Bose–Hubbard model on the honeycomb lattice with second neighbours at fixed chemical potential: moment bootstrap

Each site of the infinite honeycomb lattice with second neighbours (short bonds to first and long bonds to second neighbours) holds any number of bosons, n = b†b. A site has 3 short bonds and 6 long bonds.
H = −Σ_short (b_i†b_j + h.c.) − ¼ Σ_long (b_i†b_j + h.c.) + 2 Σ n_i(n_i − 1) + Σ n_i.
Bound e, the lowest energy per site over all particle numbers.

Bounds and proved ranges are rounded outwards (lower ends down, upper ends up). Gaps come from the rounded bounds.

For a first lower bound, dropping (b_i − b_j)†(b_i − b_j) ≥ 0 from every bond leaves 2n(n − 1) − (7/2)n on each site. For n = 0, 1, 2, … this convex function starts 0, −7/2, −3, 3/2, so e ≥ −7/2.

Trial states give the upper bounds −1.984 from a mean-field product with ⟨n⟩ = 1.08 and |⟨b⟩| = 1.01; −2.003 from a product of clusters of 4 sites.

The bootstrap works with the moments of a large periodic lattice's ground state, which stays a ground state when averaged over the space group, complex conjugation and the global phase. Let 1 be a neighbour of site 0 across a short bond and 2 be a neighbour across a long bond, and average over the choices. Then
e = ⟨n⟩ + 2⟨b†²b²⟩ − 3⟨b₀†b₁⟩ − (3/2)⟨b₀†b₂⟩.
Minimizing this under constraints that the ground state obeys gives a lower bound. For any operators O, the matrix ⟨O†O′⟩ is positive (positivity), and ⟨[H, O]⟩ = 0 (stationarity). As no O can lower the energy, the matrix G(O, O′) = ½⟨O†[H, O′] + O′†[H, O]⟩ is positive too (stability). For example,
G(b, b) = −⟨n⟩ − 4⟨b†²b²⟩ + 3⟨b₀†b₁⟩ + (3/2)⟨b₀†b₂⟩
G(b†, b†) = 1 + 9⟨n⟩ + 4⟨b†²b²⟩ − 3⟨b₀†b₁⟩ − (3/2)⟨b₀†b₂⟩
G(n, n) = 3⟨b₀†b₁⟩ + (3/2)⟨b₀†b₂⟩
G(b², b²) = −6⟨b†²b²⟩ − 8⟨b†³b³⟩ + 6⟨b₀†²b₀b₁⟩ + 3⟨b₀†²b₀b₂⟩
G(b†b², b†b²) = −5⟨b†²b²⟩ − 13⟨b†³b³⟩ − 4⟨b†⁴b⁴⟩ + 6⟨b₀†²b₀b₁⟩ + 3⟨b₀†²b₀b₂⟩ + 3⟨b₀†³b₀²b₁⟩ + (3/2)⟨b₀†³b₀²b₂⟩
G(b†², b†²) = 12 + 72⟨n⟩ + 54⟨b†²b²⟩ + 8⟨b†³b³⟩ − 12⟨b₀†b₁⟩ − 6⟨b₀†b₂⟩ − 6⟨b₀†²b₀b₁⟩ − 3⟨b₀†²b₀b₂⟩
G(b, b†b²) = −5⟨b†²b²⟩ − 4⟨b†³b³⟩ + 3⟨b₀†²b₀b₁⟩ + (3/2)⟨b₀†²b₀b₂⟩

The first rung is positivity for the operators 1, b₀², b₀³, and b, b† and n on site 0 and its 9 neighbours. Later rungs add stationarity and stability, which grow with the moments in use, and these groups of operators with their adjoints (not counting any that the first rung has):
hops (18 operators): b_i†b_j, n_j on bonds at site 0
cubics (92 operators): b_i, n_i b_i, n_i b_j, b_i†b_j² on the hops' bonds
pairs (37 operators): b_i², b_i b_j there
quartics (55 operators): b_i†²b_i², b_i†²b_i b_j, n_i n_j there
integers: ⟨O†(n₀ − m)(n₀ − m − 1)O′⟩ is positive, for m = 0…3 and O of degree 2 or less
Each dual certificate is checked in interval arithmetic. Its residual is controlled by a priori bounds ⟨b†ᵏbᵏ⟩ ≤ 1.9, 2.2, 3.3, 5.6, … for k = 1, 2, …, which follow from G(bᵏ, bᵏ) ≥ 0.

Each row keeps the earlier constraints. Where there was a choice, the first column shows the gap that each candidate would leave, and the best was taken. Gaps to −2.003 are relative to the size of the best trial state's hopping energy, which is 4.57.
gap if added | added | moments | largest matrix | e ≥ | gap | seconds (other candidates excluded)
– | first rung | 15 | 11 | −3.782 | 39% | 0.03
– | stationarity and stability | 27 | 11 | −3.782 | 39% | 0.04
hops 5.9%, cubics 6.2%, pairs 39%, quartics 29%, integers 33% | hops | 261 | 29 | −2.273 | 5.9% | 0.3
cubics 3.3%, pairs 4.2%, quartics 2.9%, integers 5.9% | quartics | 726 | 84 | −2.137 | 2.9% | 2
cubics 2.6%, pairs 2.9%, integers 2.9% | cubics | 2051 | 84 | −2.123 | 2.6% | 23
pairs 2.6%, integers 2.6% | pairs | 2051 | 84 | −2.123 | 2.6% | 26
– | integers | 2051 | 84 | −2.122 | 2.6% | 27
The last rung has 117 stationarity equations. Its gap is 4.3% without stability, 3.4% without hops, 3.3%* without quartics, 2.8% without cubics and still 2.6% without any one of pairs, integers or stationarity. An asterisk means that the solver stalled short of the optimum, and the entry is the best that was certified with those constraints or some of them.

Some optimal moments of the first and last rungs follow. They are uncertified, and quantities at an optimum use their unrounded values. Extremizing a moment on the last rung, with the energy held below the best trial state's, proves a range for it. A dash marks a first-rung moment that isn't in e, or a range that wasn't calculated.
moment | first rung | last rung | proved range
⟨n⟩ | 1.37 | 1.11 | 0.98 to 1.17
⟨b†²b²⟩ | 0.52 | 0.73 | 0.55 to 0.83
⟨b₀†b₁⟩ | 1.37 | 1.05 | 0.92 to 1.10
⟨b₀†b₂⟩ | 1.375 | 1.034 | –
⟨n₀n₁⟩ | – | 1.145 | –
⟨b†³b³⟩ | – | 0.280 | –
At the last optimum, G(b, b†b²)² ≤ G(b, b) G(b†b², b†b²) reads 0.817² ≤ 0.662 × 2.26. The bounds leave open whether the density is exactly 1. Maximizing e under the same constraints, with no trial state, gives e ≤ −0.082. In all, −2.122 ≤ e ≤ −2.003. Fitted to the last rung's moments, the operator A ≈ b₀ + 0.32n₀b₀ − 0.6 Σ_short b_j + 0.2 Σ_long b_j + 0.022n₀ Σ_short b_j − 0.012n₀ Σ_long b_j − 0.27 Σ_short n_j b_j + 0.0078 Σ_long n_j b_j has ⟨A†A⟩ = 0.000078 before rounding, against 1.1 for its first term alone, so its square is a nearly tight constraint.

With stationarity, stability, hops, quartics and cubics added, at other chemical potentials:
coefficient of Σ n | e ≥ | trial state's e | ⟨n⟩
3 | −0.458 | −0.392 | 0.38 to 0.60
2 | −1.149 | −1.053 | 0.69 to 0.90
0 | −3.37 | −3.23 | 1.26 to 1.45
−1 | −4.89 | −4.72 | 1.52 to 1.71